Nucleation of superconductivity at a surface in a reversing magnetic field

The linearized Ginzburg–Landau operator H = −∂²/∂x² + (−i∂/∂y − A(x))² + V(x) acts in the continuum half-plane, with ∂ψ/∂x = ½ψ at x = 0. The field B = A′ is −2 for 0 < x < 0.5, −2 for 0.5 < x < 1.5 and 1 for x > 1.5, and A(0) = 0. V is −0.5 for 0 < x < 0.5, and otherwise 0. Enclose E, the bottom of the spectrum.

Bounds are rounded outwards (lower ones down, upper ones up), and the least values of G and the parabolas' minima are rounded down. Gaps come from the printed numbers.

Here A = −2x, −2x and x − 4.5 in turn. For ψ = e^(iky)f(x), the potential for f is (A − k)² + V, with lowest level E(k).

From above, take f = 9 + 16x − 4x² on 0 < x < 4.5, and 0 elsewhere.
x | ∫f² | ∫f′² | ∫Af² | ∫A²f²
0 to 0.5 | 1234/15 | 296/3 | −2909/60 | 3658/105
0.5 to 1.5 | 6488/15 | 208/3 | −13792/15 | 219416/105
1.5 to 4.5 | 5688/5 | 336 | −2268 | 34992/7
The best k is ⟨A⟩ ≈ −1.95833, with energy 0.3050 + 4.3109 − 3.8351 − 0.0004 (the last from V and the boundary), so E ≤ 0.781.

At k = −2, for any continuous F, expanding ∫(f′ + Ff)² ≥ 0 bounds E(k) by the least of G = F′ − F² + (A + 2)² + V.
x | F | G | least
0 to 0.25 | −0.5 − 0.76x | 2.49 − 8.76x + 3.4224x² | 0.513
0.25 to 0.5 | −0.79 + 0.4x | 3.2759 − 7.368x + 3.84x² | 0.551
0.5 to 0.75 | −0.85 + 0.52x | 3.7975 − 7.116x + 3.7296x² | 0.558
0.75 to 1 | −0.94 + 0.64x | 3.7564 − 6.7968x + 3.5904x² | 0.539
1 to 1.25 | −0.9 + 0.6x | 3.79 − 6.92x + 3.64x² | 0.510
1.25 to 1.5 | −0.55 + 0.32x | 4.0175 − 7.648x + 3.8976x² | 0.547
1.5 to 1.75 | −0.01 − 0.04x | 6.2099 − 5.0008x + 0.9984x² | 0.516
1.75 to 2 | −0.57 + 0.28x | 6.2051 − 4.6808x + 0.9216x² | 0.529
2 to 2.25 | −0.97 + 0.48x | 5.7891 − 4.0688x + 0.7696x² | 0.530
2.25 to 2.5 | −1.24 + 0.6x | 5.3124 − 3.512x + 0.64x² | 0.532
2.5 to 2.75 | −1.34 + 0.64x | 5.0944 − 3.2848x + 0.5904x² | 0.526
2.75 to 3 | −1.34 + 0.64x | 5.0944 − 3.2848x + 0.5904x² | 0.525
3 to 3.25 | −1.22 + 0.6x | 5.3616 − 3.536x + 0.64x² | 0.513
3.25 to 3.5 | −0.96 + 0.52x | 5.8484 − 4.0016x + 0.7296x² | 0.549
above 3.5 | −2.64 + x | 0.2804 + 0.28x | 1.260
The boundary term has the right sign, as F(0) = −0.5 ≥ −0.5, so E(−2) ≥ 0.510, against an uncertified estimate of 0.713.

Outside −5.5 ≤ k ≤ 2.5, |A − k| ≥ 2.5 for 0 ≤ x ≤ 1.5. Any zero of A − k then has 2.5 magnetic lengths of uniform field on each side. Cut out with Neumann ends, that oscillator starts above 0.98|B|, and the potential is higher everywhere else, so E(k) ≥ 0.98. In between, E(k) − k² is a minimum of functions linear in k, so it's concave and lies above its chords. Fine step potentials bound E(k) at each node:
k | E(k) ≥ | parabola below E back to the last node (rounded) | its minimum
−5.5 | 10.255 | – | –
−2.7 | 0.996 | k² + 4.8932k + 6.9177 | 0.996 at −2.7
−2.1 | 0.717 | k² + 4.3350k + 5.4105 | 0.712 at −2.17
−2 | 0.713 | k² + 4.0600k + 4.8330 | 0.712 at −2.03
−1.9 | 0.718 | k² + 3.9500k + 4.6130 | 0.712 at −1.98
−1.6 | 0.779 | k² + 3.7033k + 4.1443 | 0.715 at −1.85
−1 | 0.959 | k² + 2.9000k + 2.8590 | 0.756 at −1.45
−0.2 | 0.999 | k² + 1.2500k + 1.2090 | 0.818 at −0.63
0.7 | 0.999 | k² − 0.5000k + 0.8590 | 0.796 at 0.25
1.6 | 0.999 | k² − 2.3000k + 2.1190 | 0.796 at 1.15
2.5 | 0.999 | k² − 4.1000k + 4.9990 | 0.796 at 2.05
The weakest stretch, −2.1 to −2, gives E ≥ 0.712.

Finite elements at k = −2.008 give E ≤ 0.71343. Adding nodes where the bound is weakest, with each E(k) bounded to five places:
nodes | weakest k | lower | gap/max abs(B) | seconds
2 | −0.92 | −11 | 5.9 | 0.5
4 | −2.22 | −0.6 | 0.66 | 0.8
7 | −2.39 | 0.56 | 0.077 | 1
11 | −2.03 | 0.71253 | 4.5e-4 | 2
15 | −2.01 | 0.71331 | 6.0e-5 | 3
With 15 nodes, the parabolas stay above the unrounded upper bound outside [−2.03, −1.98], so any minimizing k lies there.

At k = −2.008, ⟨x⟩ ≈ 1.95, ⟨(A − k)²⟩ ≈ 0.447 and E″ ≈ 0.97, and the regions hold 0.0520, 0.2676 and 0.6804 of the state (uncertified). The band dips at least 0.286 below the bulk Landau level 1.